Three lower bounds compared for a three-term power-law potential in two dimensions

(a) A particle in two dimensions has H = −∇² + V with V = 2r² − 4r − 6/r (ħ²/2m = 1). E₀ is its lowest energy with angular momentum ℓ = 1. Bound E₀ by a solvable potential, by a factorization and by Temple's inequality.
(b) As in (a), with ℓ = 2.

Bounds are rounded outwards (lower ones down, upper ones up), and energy variances are rounded up. Gaps, percentages and ratios of misses come from the rounded numbers as printed.

(a) Writing ψ = re^(iθ)f(r) makes f a radial function in 4 dimensions, with ∇²f = f″ + 3f′/r and weight r³.

The Coulomb potential V₀ = −6/r has levels eₙ = −36/(2n + 3)². Since
  V − V₀ + 2 = 2r² − 4r + 2 = 2(r − 1)² ≥ 0
min–max gives E₀ ≥ −4 − 2 = −6.

For real W(r), integrating ‖f′ + Wf‖² by parts gives H = A†A + U, with A = d/dr + W and U = V + div W − W², where div W = W′ + 3W/r (it is enough to treat f that vanish near r = 0). As A†A ≥ 0, E₀ ≥ inf U, and a number lies under U if the difference can be written with no negative term. With W = kr + b + a/r, U = (2 − k²)r² − (2bk + 4)r − 2ak − b² + 4k + (−2ab + 3b − 6)/r + (2a − a²)/r², and inf U is largest near a = 0.120, b = 1.50 and k = 0.423. For W = 2r/5 + 38/25 + 3/(25r),
  div W = 8/5 + 114/(25r) + 6/(25r²) and W² = 4r²/25 + 152r/125 + 1504/625 + 228/(625r) + 9/(625r²)
  U = 46r²/25 − 652r/125 − 504/625 − 1128/(625r) + 141/(625r²)
  r²(U + 29/5) = 46r⁴/25 − 652r³/125 + 3121r²/625 − 1128r/625 + 141/625 = (46/25)(r² − 163r/115 + 7/20)² + 26r²/2875 + 13r/625 + 1/5000 ≥ 0
so E₀ ≥ −29/5 = −5.8.

Let E₁ be the next level in this sector. The Coulomb potential V₀ = −9/r has levels eₙ = −81/(2n + 3)². Since
  r(V − V₀ − 2/5) = 2r³ − 4r² − 2r/5 + 3 = 2r(r − 4/3)² + (4/3)(r − 3/2)² + 2r/45 ≥ 0
min–max gives E₁ ≥ −81/25 + 2/5 = −71/25 > −3. If E₁ ≥ ρ, then (H − E₀)(H − ρ) ≥ 0, so a state of mean energy η < ρ and variance σ² gives Temple's bounds η − σ²/(ρ − η) ≤ E₀ ≤ η.

For f = φ = e^(−2r), (H + 4)f = (2r² − 4r)φ. Averaging over the normalized φ², ⟨rⁿ⁺¹⟩/⟨rⁿ⟩ = (n + 4)/4, so ⟨r⟩ = 1, ⟨r²⟩ = 5/4, ⟨r³⟩ = 15/8 and ⟨r⁴⟩ = 105/32. Then
  (f, (H + 4)f) = ⟨2r² − 4r⟩ = 5/2 − 4 = −3/2
  ‖(H + 4)f‖² = ⟨4r⁴ − 16r³ + 16r²⟩ = 105/8 − 30 + 20 = 25/8
so η = −4 − 3/2 = −11/2 and σ² = 25/8 − (3/2)² = 7/8. Thus E₀ ≥ −11/2 − (7/8)/(−3 + 11/2) = −117/20 = −5.85.

So −5.80 ≤ E₀ ≤ −5.50, a gap of 6.9% of the kinetic energy (4.36). Numerically (uncertified) E₀ ≈ −5.602. On the same scale the lower bounds −6.00, −5.80 and −5.85 miss it by 9.1%, 4.5% and 5.7%, and the upper by 2.3%. Here the factorization comes 0.248/0.198 ≈ 1.3 times closer than Temple's inequality.

(b) Writing ψ = r²e^(2iθ)f(r) makes f a radial function in 6 dimensions, with ∇²f = f″ + 5f′/r and weight r⁵.

The Coulomb potential V₀ = −10/r has levels eₙ = −100/(2n + 5)². Since
  r(V − V₀ − 9/8) = 2r³ − 4r² − 9r/8 + 4 = 2r(r − 3/2)² + 2(r − 45/32)² + 23/512 ≥ 0
min–max gives E₀ ≥ −4 + 9/8 = −23/8.

For real W(r), integrating ‖f′ + Wf‖² by parts gives H = A†A + U, with A = d/dr + W and U = V + div W − W², where div W = W′ + 5W/r (it is enough to treat f that vanish near r = 0). With W = br + a/r, U = (2 − b²)r² − 4r + 6b − 2ab − 6/r + (4a − a²)/r², and inf U is largest near a = 0.487 and b = 1.11. For W = 28r/25 + 12/(25r),
  div W = 168/25 + 48/(25r²) and W² = 784r²/625 + 672/625 + 144/(625r²)
  U = 466r²/625 − 4r + 3528/625 − 6/r + 1056/(625r²)
  r²(U + 49/25) = 466r⁴/625 − 4r³ + 4753r²/625 − 6r + 1056/625 = (466/625)(r² − 625r/233 + 3/2)² + 93r²/29125 + 3/250 ≥ 0
so E₀ ≥ −49/25 = −1.96.

The isotonic potential V₀ = 49r²/36 − 7/(4r²) has levels eₙ = (7/6)(4n + 5). Since
  r²(V − V₀ + 33/4) = 23r⁴/36 − 4r³ + 33r²/4 − 6r + 7/4 = (23/36)(r² − 72r/23 + 3/2)² + 5r²/69 + 5/16 ≥ 0
min–max gives E₁ ≥ 21/2 − 33/4 = 9/4.

For f = (1 + 6r)φ with φ = e^(−3r), (H + 2)f = (12r³ − 22r² − 46r + 83 − 21/r)φ. Averaging over the normalized φ², ⟨rⁿ⁺¹⟩/⟨rⁿ⟩ = (n + 6)/6, so ⟨1/r²⟩ = 9/5, ⟨1/r⟩ = 6/5, ⟨r⟩ = 1, ⟨r²⟩ = 7/6, ⟨r³⟩ = 14/9, ⟨r⁴⟩ = 7/3, ⟨r⁵⟩ = 35/9 and ⟨r⁶⟩ = 385/54. Then
  ‖f‖² = ⟨36r² + 12r + 1⟩ = 42 + 12 + 1 = 55
  (f, (H + 2)f) = ⟨72r⁴ − 120r³ − 298r² + 452r − 43 − 21/r⟩ = 168 − 560/3 − 1043/3 + 452 − 43 − 126/5 = 262/15
  ‖(H + 2)f‖² = ⟨144r⁶ − 528r⁵ − 620r⁴ + 4016r³ − 2040r² − 6712r + 8821 − 3486/r + 441/r²⟩ = 3080/3 − 6160/3 − 4340/3 + 56224/9 − 2380 − 6712 + 8821 − 20916/5 + 3969/5 = 5102/45
so η = −2 + (262/15)/55 = −1388/825 and σ² = (5102/45)/55 − (262/825)² < 1.97. Thus E₀ ≥ −1388/825 − 1.97/(9/4 + 1388/825) > −2.184.

So −1.960 ≤ E₀ ≤ −1.682, a gap of 6.9% of the kinetic energy (4.02). Numerically (uncertified) E₀ ≈ −1.8979. On the same scale the lower bounds −2.875, −1.960 and −2.184 miss it by 24%, 1.5% and 7.1%, and the upper by 5.4%. Here the factorization comes 0.2861/0.0621 ≈ 4.6 times closer than Temple's inequality.